Two equal rooms joined by two doors

The hard box 0 < x < 14, 0 < y < 5 has a thin hard wall at x = 7, open for 0 < y < 1 and 2 < y < 5. Bound the lowest levels of the continuum −∇².

Bounds, including those on the lowest level's shift, are rounded outwards (lower ones down, upper ones up). Gaps and the shift come from the printed numbers.

Without the wall, the first levels are 221π²/4900 = 0.4451 and 74π²/1225 = 0.596205. With the doors shut, the first is 74π²/1225 = 0.596205. At energy E, the mode sin qy with q = mπ/5 has κ = √(q² − E), and with unit value at the wall and zero at both ends, its slope drops there by D = 2κ coth 7κ.

Weinstein's method lowers the levels by relaxing ψ = 0 on the wall to the single condition ∫gψ dy = 0. Take g = 5 on (1, 1.25), 4 on (1.25, 1.75) and 12 on (1.75, 2), so that G = ∫g sin qy dy = [5 cos(q) − cos(5q/4) + 8 cos(7q/4) − 12 cos(2q)]/q. At E = 0.535:

m | κ | D | G | G²/D ≤
1 | 0.374454i | −1.3067 | 5.1912 | −20.62
2 | 1.022 | 2.044 | 5.213 | 13.30
3 | 1.7373 | 3.475 | 0.514 | 0.08
4 | 2.4045 | 4.809 | −3.671 | 2.81
5 | 3.0553 | 6.111 | −3.386 | 1.88
6 | 3.6983 | 7.397 | −0.038 | 0.01
7 | 4.337 | 8.674 | 1.980 | 0.46
8 | 4.973 | 9.946 | 0.752 | 0.06
9 | 5.607 | 11.21 | −1.326 | 0.16
10 | 6.240 | 12.48 | −1.114 | 0.10

The later terms add at most 1.65, for a total of at most −0.11. A negative total means that the constraint removes the one level below E, so λ₁ ≥ 0.535. From above, let ψ solve −∇²ψ = Eψ in each room. Across the doors it is piecewise linear, with 0 at the ends and 1 at 0.5, 5 at 2.5 and 6 at 3.5. Its transform is F = [4 sin(q/2) − 2 sin(q) − 10 sin(2q) + 9 sin(5q/2) + 5 sin(7q/2)]/q². At E = 0.543:

m | κ | D | F | F²D ≤
1 | 0.3850i | −1.608 | 9.106 | −133.3
2 | 1.018 | 2.036 | −6.449 | 84.7
3 | 1.735 | 3.470 | −0.068 | 0.1
4 | 2.403 | 4.806 | 2.387 | 27.4
5 | 3.054 | 6.108 | 0.811 | 4.1
6 | 3.697 | 7.394 | −0.112 | 0.1
7 | 4.336 | 8.672 | −0.424 | 1.6
8 | 4.972 | 9.944 | 0.213 | 0.5
9 | 5.607 | 11.21 | 0.781 | 6.9
11 | 6.872 | 13.74 | −0.523 | 3.8

The modes that the table skips have F = 0. The later terms add at most 2.2, for a total of at most −1.9. This has the sign of ∫|∇ψ|² − Eψ², so λ₁ ≤ 0.543. With several functions of each kind the sums become matrices, whose negative eigenvalues count the levels. The first row below starts afresh, with a constant g on each piece of wall and a single hat function in each door, and later rows subdivide these, most finely near the wall's tips. Levels that the first row already fixes to within 0.05% are left out.

functions g, ψ | λ₁ | λ₃ | λ₅ | λ₁'s gap/shift | time
1, 2 | 0.530 to 0.555 | 0.962 to 1.023 | 1.642 to 1.669 | 42% | 0.1 s
4, 5 | 0.5353 to 0.5403 | 0.975 to 0.988 | 1.651 to 1.664 | 8.5% | 0.1 s
8, 12 | 0.5367 to 0.5379 | 0.9786 to 0.9816 | 1.652 to 1.655 | 2.0% | 0.2 s
18, 27 | 0.537174 to 0.537272 | 0.9797 to 0.9800 | 1.653 to 1.654 | 0.17% | 0.4 s

The shift of λ₁ from the shut room is 0.05893 to 0.05904, and the table divides by the first. This shift is also the splitting from the lowest odd state, since that ignores the doors.